The spin of six strongly repelling electrons on a seven-site cluster with 15 bonds

The seven sites have one orbital each, and the 15 bonds are 1–2–3–4–5, 6–7, 1–4, 1–6, 1–7, 2–5, 2–6, 2–7, 3–6, 3–7, 4–6 and 4–7. The Hamiltonian is H = −t Σ hᵢⱼ + U Σ nᵢ↑nᵢ↓, where hᵢⱼ = Σσ (c†ᵢσ cⱼσ + h.c.) hops along a bond. Here t = 1, so energies are in units of t.

This finite Hubbard model holds six electrons, and E(S) is its lowest energy with total spin S. Which spin does the ground state have at large U, and from which U on can that be proved?

Each U that suffices for the proof is rounded up, as are bounds marked ≤. Ratios come from the printed numbers.

The one-electron levels are −4.50927, −0.47648, 0 (twice), 1, 1.49469 and 2.49106. The fully polarized state fills the lowest six, for an energy of −2.4911 at any U. There is one hole, and the product of the matrix elements −t is negative around the loop through sites 1, 2 and 6, so Nagaoka's sign condition fails. Let T be the hopping, P project on states with no doubly occupied site, and Q = 1 − P. At U = ∞ only PTP is left.

S | multiplets in P | in Q | lowest of T | lowest of PTP
0 | 35 | 455 | −9.9715 | −2.94095
1 | 63 | 525 | −9.9715 | −3.07117
2 | 35 | 105 | −8.4950 | −3.01495
3 | 7 | 0 | −2.4911 | −2.49106

The triplet wins at U = ∞, and since that state feels no repulsion, its energy E* ≈ −3.07117 is an upper bound at every U. For another spin, let γ be the height of PTP above E*, and κ the depth of T below E*, so that Q(H − E*)Q ≥ U − κ. With B = QTP, the Schur complement shows that this spin lies above E* once U > κ + ‖B(PTP − E*)⁻¹B†‖, and more crudely once U > κ + ‖B‖²/γ. For S = 2 the crude value is about 5.4238 + 18.20/0.05622. Keeping all of QHQ gives the exact U at which the spin passes E*. Each value is rounded up and verified (0.1 s in all), and covers every larger U. S = 3 has no states in Q, and stays above E*.

S | κ | γ | ‖B‖² | U that suffices: crude | with the resolvent | with all of QHQ
0 | 6.9003 | 0.13022 | 29.00 | 230 | 190 | 182
2 | 5.4238 | 0.05622 | 18.20 | 330 | 306 | 300

So the ground state is a triplet for every U ≥ 300. The crude test asks for 1.10 times that, and the resolvent for 1.02 times. The triplet's own energy is lower at finite U, and an upper bound found at one U holds for all smaller U. Using it in place of E* extends the proof a step at a time.

from U | E(1) ≤ | first other spin to reach it | proved down to U
300 | −3.1476 | 2 | 127
127 | −3.2511 | 0 | 75.4
75.4 | −3.3724 | 0 | 53.8
53.8 | −3.4904 | 0 | 42
42 | −3.6042 | 0 | 34.5
34.5 | −3.7149 | 0 | 29.3
29.3 | −3.8225 | 0 | 25.5
25.5 | −3.9266 | 0 | 22.6

Together these prove S = 1 for all U ≥ 22.6, where we stop. Uncertified values of E(S) − E*, for the spins that depend on U, are:

U | S = 0 | S = 1 | S = 2
10 | −1.832 | −1.902 | −1.559
20 | −0.970 | −1.068 | −0.777
50 | −0.333 | −0.450 | −0.279
100 | −0.104 | −0.228 | −0.112
200 | 0.012 | −0.115 | −0.028
500 | 0.083 | −0.046 | 0.023
1000 | 0.107 | −0.023 | 0.039

Other electron numbers N < 7 go the same way.

N | E* | other S | κ | γ | ‖B‖² | U with the resolvent | with all of QHQ
2 | −7.3689 (S = 0) | 1 | −2.3832 | 2.3832 | 0.00 | 0 | 0
3 | −7.4209 (S = 1/2) | 3/2 | −2.4352 | 2.4352 | 0.00 | 0 | 0
4 | −6.4016 (S = 1) | 0 | 3.5699 | 0.0423 | 25.76 | 465 | 457
4 | the same | 2 | −1.4159 | 1.4159 | 0.00 | 0 | 0
5 | −5.3222 (S = 3/2) | 1/2 | 4.6493 | 0.0703 | 26.79 | 333 | 325
5 | the same | 5/2 | −1.3365 | 1.3365 | 0.00 | 0 | 0